The second ²F° level of Fe²³⁺, by projecting the repulsion

Fe²³⁺ has three electrons around a clamped point nucleus of charge Z = 26. In the continuum, H = Σᵢ(pᵢ²/2 − 26/rᵢ) + Σᵢ<ⱼ 1/rᵢⱼ hartree. The sector ²F° has spin 1/2, L = 3 and odd parity, with multiplets at E₁ ≤ E₂ ≤ …. Enclose E₂.

Bounds and ranges are rounded outwards (lower ends down, upper ends up), with the blocks' levels rounded down. The shares kept and each step's gap come from the printed numbers.

Without repulsion the orbitals lie at −338/n², and ²F° begins with 1s²4f at −697.125; 1s²5f at −689.52; 1s²6f at −685.389. So E₂ ≥ −689.52. As Z → ∞ the second level becomes 1s²5f. The hydrogenic Slater integrals of 1s²5f, in units of Z, are F⁰ = 5/8 for 1s²; F⁰ = 0.04000, G³ = 1.160×10⁻⁵ for 1s5f.

For a projector P on pair functions, Cauchy–Schwarz gives 1/r₁₂ ≥ P(P r₁₂ P)⁻¹P (Bazley). With a single function this replaces ⟨1/r₁₂⟩ by 1/⟨r₁₂⟩. At Z = 26 the three pairs of 1s²5f ²F° are:
pair | number | ⟨1/r₁₂⟩ | ⟨r₁₂⟩ | share kept
1s² ¹S | 1 | F⁰ = 16.25 | 0.08413 | 73%
1s5f ³F° | 3/2 | F⁰ − G³/7 = 1.040 | 1.213 | 79%
1s5f ¹F° | 1/2 | F⁰ + G³/7 = 1.040 | 1.213 | 79%
Summed over pairs, that keeps 13.5 of a repulsion of 18.3.

Let P cover all pairs from 1s, 4f–5f, so that an electron outside this set feels no repulsion. Lower all omitted orbitals of each l to the first of them, written for instance ≥6f (Fox). This comparison Hamiltonian splits into blocks. The inner block, with all three in the set, has 20 states, starting at −682.252 and −675.860. The others have infinitely degenerate levels. Here are the lowest few, one for each symmetry of the core, which is named by its largest component:
1s² ¹S + ≥6f: −664.115 − 338/36 ≥ −673.504
1s + ≥2p, ≥3d: −338.000 − 338/4 − 338/9 ≥ −460.056
No such block undercuts −675.860, so E₂ ≥ −675.860.

Next we add hydrogenic shells or compact orbitals r^(l+j) exp(−52r), j = 0, 1, …, whose one-electron levels are also replaced by lower bounds. Compact (1,1) means one s and one p in all. At each step E₂ lies above the lesser of the two block columns, and below full CI in the same orbitals, all verified in interval arithmetic. Gaps are relative to 18.111, the best CI energy's rise above −689.52, and times leave out the integrals and the other moves.
step | added | states | inner block's second level | lowest other block | CI | gap | seconds | other moves tried, and their gaps
1 | 1s, 4f–5f | 20 | −675.860 | ¹S + ≥6f at −673.504 | −671.097 | 26% | 0.1 | –
2 | compact (1,1) | 44 | −672.806 | ¹S + ≥6f at −670.450 | −671.164 | 9.1% | 0.04 | 6f: 25%
3 | compact (2,2,1) | 126 | −672.218 | ¹S + ≥6f at −669.862 | −671.230 | 5.5% | 0.09 | 6f: 7.9%
4 | 6f | 232 | −672.132 | ¹S + ≥7f at −667.371 | −671.356 | 4.3% | 0.1 | compact (3,3,2,1): 4.4%
5 | compact (3,3,2,1) | 700 | −671.962 | ¹S + ≥7f at −667.202 | −671.374 | 3.2% | 0.1 | 7f: 4.0%
6 | compact (5,4,3,2) | 1687 | −671.874 | ¹S + ≥7f at −667.116 | −671.379 | 2.7% | 0.2 | 7f: 3.0%
7 | compact (7,6,5,4,3) | 8136 | −671.767 | ¹S + ≥7f at −667.020 | −671.380 | 2.1% | 1.1 | 7f: 2.5%
8 | 7f | 9438 | −671.739 | ¹S + ≥8f at −665.404 | −671.398 | 1.9% | 1.2 | –
9 | 8f | 10888 | −671.725 | ¹S + ≥9f at −664.295 | −671.405 | 1.8% | 1.2 | –
10 | 9f | 12500 | −671.717 | ¹S + ≥10f at −663.502 | −671.409 | 1.7% | 1.4 | –
Thus −671.717 ≤ E₂ ≤ −671.409, from step 10.

These diagnostics are uncertified, and use unrounded values. The last CI state's repulsion of 17.9 comes mainly from the pair symmetries below. The fourth column is the share that the projection misses in each step's own CI state. The last is how far the second inner level, whichever state that then is, falls if this symmetry's repulsion is dropped.
symmetry | pairs | repulsion | missed at steps 1–10 | fall
¹S | 1.00 | 15.9 | 27%, 6.6%, 3.4%, 3.4%, 2.5%, 1.9%, 1.3%, 1.3%, 1.3%, 1.3% | 15.9
³F° | 1.50 | 1.46 | 18%, 18%, 18%, 8.6%, 8.5%, 8.2%, 6.8%, 5.0%, 4.2%, 3.7% | 1.44
¹F° | 0.50 | 0.486 | 18%, 18%, 18%, 8.6%, 8.5%, 8.2%, 6.8%, 5.0%, 4.2%, 3.7% | 0.474
In all 0.29 is missed, 75% of it in ¹S pairs, against a last gap of 0.308. Traces aside, the CI state (in brackets, the inner block's) has 2.000 (2.000) s and 1.000 (1.000) f electrons, and in unscreened orbitals it includes 95.5% (96.9%) 1s²5f, 2.9% (2.0%) 1s²6f and 1.1% (0.85%) 1s²4f.

The ²F° continuum starts at the lowest ¹S level of Fe²⁴⁺, which a separate calculation puts in [−659.91, −659.90]. So E₂ is bound by 11.49 to 11.82 hartree (312.6 to 321.7 eV). Step 10's other eigenvalues put E₁ in [−678.187, −677.896]. With the inner block's next level in place of its second, the lower bound on E₃ first clears −671.409 at step 2, with −670.450, and reaches −668.198 at step 10, which proves E₃ − E₂ ≥ 3.211.

Beyond first order, Δ = E₂ + (51/50)Z² − 0.70500Z lies in [−0.527, −0.219]. Projection and CI at other charges give:
Si¹¹⁺, Z = 14 (1s, 4f–8f + 25 compact): E₂ in [−190.422, −190.274], Δ in [−0.372, −0.224]
Ar¹⁵⁺, Z = 18 (1s, 4f–9f + 25 compact): E₂ in [−318.212, −318.013], Δ in [−0.422, −0.223]